Exact dimer ground states of a spin-½ chain with one dimer per cell

Each cell n ∈ ℤ has spins aₙ and bₙ of length ½ (ħ = 1), in that order. With Tₙ = aₙ + bₙ,

H = D + λV, D = Σₙ 0.5 Tₙ², V = Σₙ [bₙ·Tₙ₊₂ + bₙ·Tₙ₊₁ + 2 aₙ₊₁·Tₙ].

Singlets on these dimers have energy 0. Bracket the range −λ₋ ≤ λ ≤ λ₊ in which no state is lower.

Bounds are rounded outwards (lower ones down, upper ones up). Percentages come from the printed bounds.

If C is a spin, or a sum of spins, outside a dimer of total spin T, and has length at most ℓ, then −r T²/2 ≤ C·T ≤ ℓ T²/2, with r = 1 for ℓ = ½ and ℓ + 1 otherwise, the triplet being the worst case. H ≥ 0 as long as each dimer's term in D pays for its terms in λV.

For λ > 0, the terms of V, grouped by dimer, obey (bₙ₋₂ + bₙ₋₁ + aₙ₊₁)·Tₙ + aₙ₊₁·Tₙ ≥ −(5/2 + 1) Tₙ²/2, so λ₊ ≥ 2/7. H is also the sum of the translates of

0.18 T₁² + 0.23 T₂² + 0.09 T₃² + λ[b₁·T₃ + 1.1 b₁·T₂ − 0.1 b₂·T₃ + 0.92 a₂·T₁ + 1.08 a₃·T₂],

which on a₁…b₃ first turns negative at |λ| = 0.3036 for total spin 0, 0.3033 for 1 and 0.5723 for 2 (and no sooner for any other), so λ₊ ≥ 0.303.

Any state with ⟨λV⟩ < 0 wins once |λ| > ⟨D⟩/|⟨V⟩|. Trial states that gained little or nothing are left out. As a product state that repeats every cell, couple b₁ with a₂ to a singlet, so that ⟨b₁·a₂⟩ = −3/4. Per cell this has ⟨D⟩ = 3/4 and ⟨V⟩ = −9/4, so λ₊ ≤ 1/3. Matrix-product states of bond dimension χ give λ₊ ≤ 0.6985/2.1444 ≤ 0.3258 (χ = 4) and 0.6288/1.9709 ≤ 0.3191 (χ = 8). Sharing each term among its copies in a cluster, equally or optimally, gives these lower bounds on λ₊:

best cluster tried of each length | equal shares | optimized | short of 0.3191 by | time
b₁…b₃ | 0.268 | 0.292 | 8.5% | 0.03 s
a₁…b₃ | 0.281 | 0.303 | 5.0% | 0.04 s
b₁…b₄ | 0.284 | 0.3115 | 2.4% | 0.05 s
a₁…b₄ | 0.301 | 0.3126 | 2.0% | 0.08 s
b₁…b₅ | 0.292 | 0.3158 | 1.0% | 0.1 s
a₁…b₅ | 0.303 | 0.3162 | 0.91% | 0.3 s
b₁…b₆ | 0.296 | 0.3172 | 0.60% | 1 s
a₁…b₆ | 0.304 | 0.3173 | 0.56% | 4 s

So 0.3173 ≤ λ₊ ≤ 0.3191. The lower bound comes from the row a₁…b₆, and the upper from the state with χ = 8, by separate certificates that are not printed.

For λ < 0, the terms of −V, grouped by dimer, obey −(bₙ₋₂ + bₙ₋₁ + aₙ₊₁)·Tₙ − aₙ₊₁·Tₙ ≥ −(3/2 + 1/2) Tₙ²/2, so λ₋ ≥ 1/2.

As a product state that repeats every cell, point a₁, b₁ up. Per cell this has ⟨D⟩ = 1 and ⟨V⟩ = 2, so λ₋ ≤ 1/2. So λ₋ = 1/2 exactly.